A sum of squares for a p-wave superconductor on a graph of five sites and five bonds

The c are fermion operators, and n = c†c. The number of particles is free. Enclose the lowest eigenvalue E₀ of
  (a) H = 2n₁ + 2n₂ + 2n₃ − n₄ + 2n₅ + (c₂c₁ + c₃c₁ + 2c₄c₂ + 2c₄c₃ + c₅c₄ − c†₁c₂ − c†₁c₃ − 3c†₂c₄ − 3c†₃c₄ − c†₄c₅ + h.c.)
  (b) H = n₁ + 2n₄ + 2n₅ + (2c₂c₁ + 2c₃c₁ + c₄c₂ + c₄c₃ + c₅c₄ − c†₁c₂ − c†₁c₃ − c†₂c₄ − c†₃c₄ − c†₄c₅ + h.c.)

Bounds are rounded outwards (lower ones down, upper ones up). Unless stated otherwise, percentages come from the rounded numbers as printed.

(a) The aim is to write the energy as a constant plus squares A†A, whose means cannot be negative. H is unchanged by complex conjugation and the site permutation (2 3). Average the ground state over the group that these generate, and write ≃ between operators that then have equal means. Then H ≃ 2n₁ + 4n₂ − n₄ + 2n₅ + 4c₂c₁ + 8c₄c₂ + 2c₅c₄ − 4c†₁c₂ − 12c†₂c₄ − 2c†₄c₅. Take
  A₁ = 3c₁ − 5c₂ + 2c₄ + c†₁ + c†₂
    A₁†A₁ = 2 + 8n₁ + 24n₂ + 4n₄ + (8c₂c₁ − 2c₄c₁ − 2c₄c₂ − 16c†₁c₂ + 6c†₁c₄ − 10c†₂c₄ + h.c.) ≃ 2 + 8n₁ + 24n₂ + 4n₄ + 16c₂c₁ − 4c₄c₁ − 4c₄c₂ − 32c†₁c₂ + 12c†₁c₄ − 20c†₂c₄
  A₂ = 2c₁ − 3c₄ + 6c₅ − 3c†₄ − 2c†₅
    A₂†A₂ = 13 + 4n₁ + 32n₅ − (6c₄c₁ + 4c₅c₁ − 24c₅c₄ + 6c†₁c₄ − 12c†₁c₅ + 24c†₄c₅ + h.c.) ≃ 13 + 4n₁ + 32n₅ − 12c₄c₁ − 8c₅c₁ + 48c₅c₄ − 12c†₁c₄ + 24c†₁c₅ − 48c†₄c₅
  A₃ = 3c₁ − 4c₅ + c†₁
    A₃†A₃ = 1 + 8n₁ + 16n₅ + (4c₅c₁ − 12c†₁c₅ + h.c.) ≃ 1 + 8n₁ + 16n₅ + 8c₅c₁ − 24c†₁c₅
  A₄ = 2c₁ + 4c₂ + 4c₃ − 5c₄ + 4c†₂ + 4c†₃ + 8c†₄
    A₄†A₄ = 96 + 4n₁ − 39n₄ + (8c₂c₁ + 8c₃c₁ + 16c₄c₁ + 52c₄c₂ + 52c₄c₃ + 8c†₁c₂ + 8c†₁c₃ − 10c†₁c₄ − 52c†₂c₄ − 52c†₃c₄ + h.c.) ≃ 96 + 4n₁ − 39n₄ + 32c₂c₁ + 32c₄c₁ + 208c₄c₂ + 32c†₁c₂ − 20c†₁c₄ − 208c†₂c₄
Let W = 4A₁†A₁ + A₂†A₂ + A₃†A₃ + A₄†A₄, and compare it with the energy term by term:
operator | coefficient in W | in 24H
c†₁c₂ | 4·(−32) + 32 = −96 | −96
c†₂c₄ | 4·(−20) − 208 = −288 | −288
c†₄c₅ | −48 | −48
c₂c₁ | 4·16 + 32 = 96 | 96
c₄c₂ | 4·(−4) + 208 = 192 | 192
c₅c₄ | 48 | 48
n₁ | 4·8 + 4 + 8 + 4 = 48 | 48
n₂ | 4·24 = 96 | 96
n₄ | 4·4 − 39 = −23 | −24
n₅ | 32 + 16 = 48 | 48
c†₁c₄ | 4·12 − 12 − 20 = 16 | 0
c₄c₁ | 4·(−4) − 12 + 32 = 4 | 0
c†₁c₅ | 24 − 24 = 0 | 0
c₅c₁ | −8 + 8 = 0 | 0
1 | 4·2 + 13 + 1 + 96 = 118 | 0
So 24H ≃ W − 118 − n₄ − 4c₄c₁ − 16c†₁c₄. As ⟨W⟩ ≥ 0 and products of n's have means in [0, 1] and the other terms in [−½, ½], E₀ ≥ (−118 − 1 − 2 − 8)/24 = −43/8 = −5.375.

For an upper bound, take the state (unnormalized; a ket lists its sites' occupations, and its own creation operators stand in the order of those sites):
  2|10000⟩ + 4|01000⟩ + 4|00100⟩ + 7|00010⟩ + 2|00001⟩ − 2|11010⟩ − |11001⟩ − 2|10110⟩ − |10101⟩ − |10011⟩ − |01011⟩ − |00111⟩ on sites 1, 2, 3, 4 and 5, with ⟨c†₁c₂⟩ = ⟨c†₁c₃⟩ = ⟨n₅⟩ = 3/34, ⟨c†₂c₄⟩ = ⟨c†₃c₄⟩ = 29/102, ⟨c†₄c₅⟩ = 3/17, ⟨c₂c₁⟩ = ⟨c₃c₁⟩ = −8/51, ⟨c₄c₂⟩ = ⟨c₄c₃⟩ = −1/17, ⟨c₅c₄⟩ = −5/51, ⟨n₁⟩ = 5/34, ⟨n₂⟩ = ⟨n₃⟩ = 11/51, ⟨n₄⟩ = 10/17
This gives −4·(3/34) − 12·(29/102) − 2·(3/17) = −70/17 from the hopping, 4·(−8/51) + 8·(−1/17) + 2·(−5/51) = −22/17 from the pairing and 2·(5/34) + 4·(11/51) − 10/17 + 2·(3/34) = 38/51 from the site terms. So ⟨H⟩ = −14/3 ≤ −4.6666.

Hence −5.375 ≤ E₀ ≤ −4.6666, a gap of 13% of the energy that the trial state gains by hopping and pairing (5.412). Numerically (uncertified) E₀ ≈ −4.7613, so the lower bound has 87% of the slack. Of the unrounded lower bound's slack in the ground state, in shares rounded to add up, the squares in turn hold 19%, 7%, 16%, 6%, and the leftover terms 52%.

(b) Average as before. Then H ≃ n₁ + 2n₄ + 2n₅ + 8c₂c₁ + 4c₄c₂ + 2c₅c₄ − 4c†₁c₂ − 4c†₂c₄ − 2c†₄c₅. Take
  A₁ = c₁ + 6c₅ − c†₁ − 2c†₄
    A₁†A₁ = 5 − 4n₄ + 36n₅ − (2c₄c₁ − 6c₅c₁ − 12c₅c₄ + 2c†₁c₄ − 6c†₁c₅ + h.c.) ≃ 5 − 4n₄ + 36n₅ − 4c₄c₁ + 12c₅c₁ + 24c₅c₄ − 4c†₁c₄ + 12c†₁c₅
  A₂ = 8c₁ − 10c₂ − 10c₃ + 9c₄ + 10c†₁ + c†₂ + c†₃ − 3c†₄
    A₂†A₂ = 111 − 36n₁ + 99n₂ + 99n₃ + 72n₄ + (108c₂c₁ + 108c₃c₁ − 114c₄c₁ + 21c₄c₂ + 21c₄c₃ − 90c†₁c₂ − 90c†₁c₃ + 102c†₁c₄ + 99c†₂c₃ − 87c†₂c₄ − 87c†₃c₄ + h.c.) ≃ 111 − 36n₁ + 198n₂ + 72n₄ + 432c₂c₁ − 228c₄c₁ + 84c₄c₂ − 360c†₁c₂ + 204c†₁c₄ + 198c†₂c₃ − 348c†₂c₄
  A₃ = c₁ + 3c₄ − 3c₅ − c†₁ + c†₄ + c†₅
    A₃†A₃ = 3 + 8n₄ + 8n₅ + (4c₄c₁ − 2c₅c₁ + 6c₅c₄ + 4c†₁c₄ − 2c†₁c₅ − 10c†₄c₅ + h.c.) ≃ 3 + 8n₄ + 8n₅ + 8c₄c₁ − 4c₅c₁ + 12c₅c₄ + 8c†₁c₄ − 4c†₁c₅ − 20c†₄c₅
  A₄ = 4c₁ − 3c₄ + c†₁ + 3c†₂ + 3c†₃ + c†₄
    A₄†A₄ = 20 + 15n₁ − 9n₂ − 9n₃ + 8n₄ + (12c₂c₁ + 12c₃c₁ + 7c₄c₁ + 9c₄c₂ + 9c₄c₃ − 3c†₁c₂ − 3c†₁c₃ − 13c†₁c₄ − 9c†₂c₃ − 3c†₂c₄ − 3c†₃c₄ + h.c.) ≃ 20 + 15n₁ − 18n₂ + 8n₄ + 48c₂c₁ + 14c₄c₁ + 36c₄c₂ − 12c†₁c₂ − 26c†₁c₄ − 18c†₂c₃ − 12c†₂c₄
Let W = 4A₁†A₁ + A₂†A₂ + 12A₃†A₃ + 11A₄†A₄:
operator | in W | in 120H
c†₁c₂ | −360 + 11·(−12) = −492 | −480
c†₂c₄ | −348 + 11·(−12) = −480 | −480
c†₄c₅ | 12·(−20) = −240 | −240
c₂c₁ | 432 + 11·48 = 960 | 960
c₄c₂ | 84 + 11·36 = 480 | 480
c₅c₄ | 4·24 + 12·12 = 240 | 240
n₁ | −36 + 11·15 = 129 | 120
n₄ | 4·(−4) + 72 + 12·8 + 11·8 = 240 | 240
n₅ | 4·36 + 12·8 = 240 | 240
c†₁c₅ | 4·12 + 12·(−4) = 0 | 0
c₄c₁ | 4·(−4) − 228 + 12·8 + 11·14 = 6 | 0
c₅c₁ | 4·12 + 12·(−4) = 0 | 0
c†₁c₄ | 4·(−4) + 204 + 12·8 + 11·(−26) = −2 | 0
n₂ | 198 + 11·(−18) = 0 | 0
c†₂c₃ | 198 + 11·(−18) = 0 | 0
1 | 4·5 + 111 + 12·3 + 11·20 = 387 | 0
So 120H ≃ W − 387 − 9n₁ − 6c₄c₁ + 12c†₁c₂ + 2c†₁c₄. Thus E₀ ≥ (−387 − 9 − 3 − 6 − 1)/120 = −203/60 ≥ −3.3834.

For an upper bound, take the state:
  7|00000⟩ − 4|11000⟩ − 4|10100⟩ − 2|10010⟩ − |10001⟩ − 2|01010⟩ − |01001⟩ − 2|00110⟩ − |00101⟩ − 2|00011⟩ + |11011⟩ + |10111⟩ on sites 1, 2, 3, 4 and 5, with ⟨c†₁c₂⟩ = ⟨c†₁c₃⟩ = 5/102, ⟨c†₂c₄⟩ = ⟨c†₃c₄⟩ = 5/51, ⟨c†₄c₅⟩ = 1/17, ⟨c₂c₁⟩ = ⟨c₃c₁⟩ = −5/17, ⟨c₄c₂⟩ = ⟨c₄c₃⟩ = −5/34, ⟨c₅c₄⟩ = −11/51, ⟨n₁⟩ = 13/34, ⟨n₄⟩ = 3/17, ⟨n₅⟩ = 3/34
This gives −4·(5/102) − 4·(5/51) − 2·(1/17) = −12/17 from the hopping, 8·(−5/17) + 4·(−5/34) + 2·(−11/51) = −172/51 from the pairing and 13/34 + 2·(3/17) + 2·(3/34) = 31/34 from the site terms. So ⟨H⟩ = −19/6 ≤ −3.1666.

Hence −3.3834 ≤ E₀ ≤ −3.1666, a gap of 5.3% of the energy that the trial state gains by hopping and pairing (4.078). Numerically E₀ ≈ −3.1723, so the lower bound has 97% of the slack. The squares hold 10%, 12%, 8%, 5%, and the leftover terms 65%.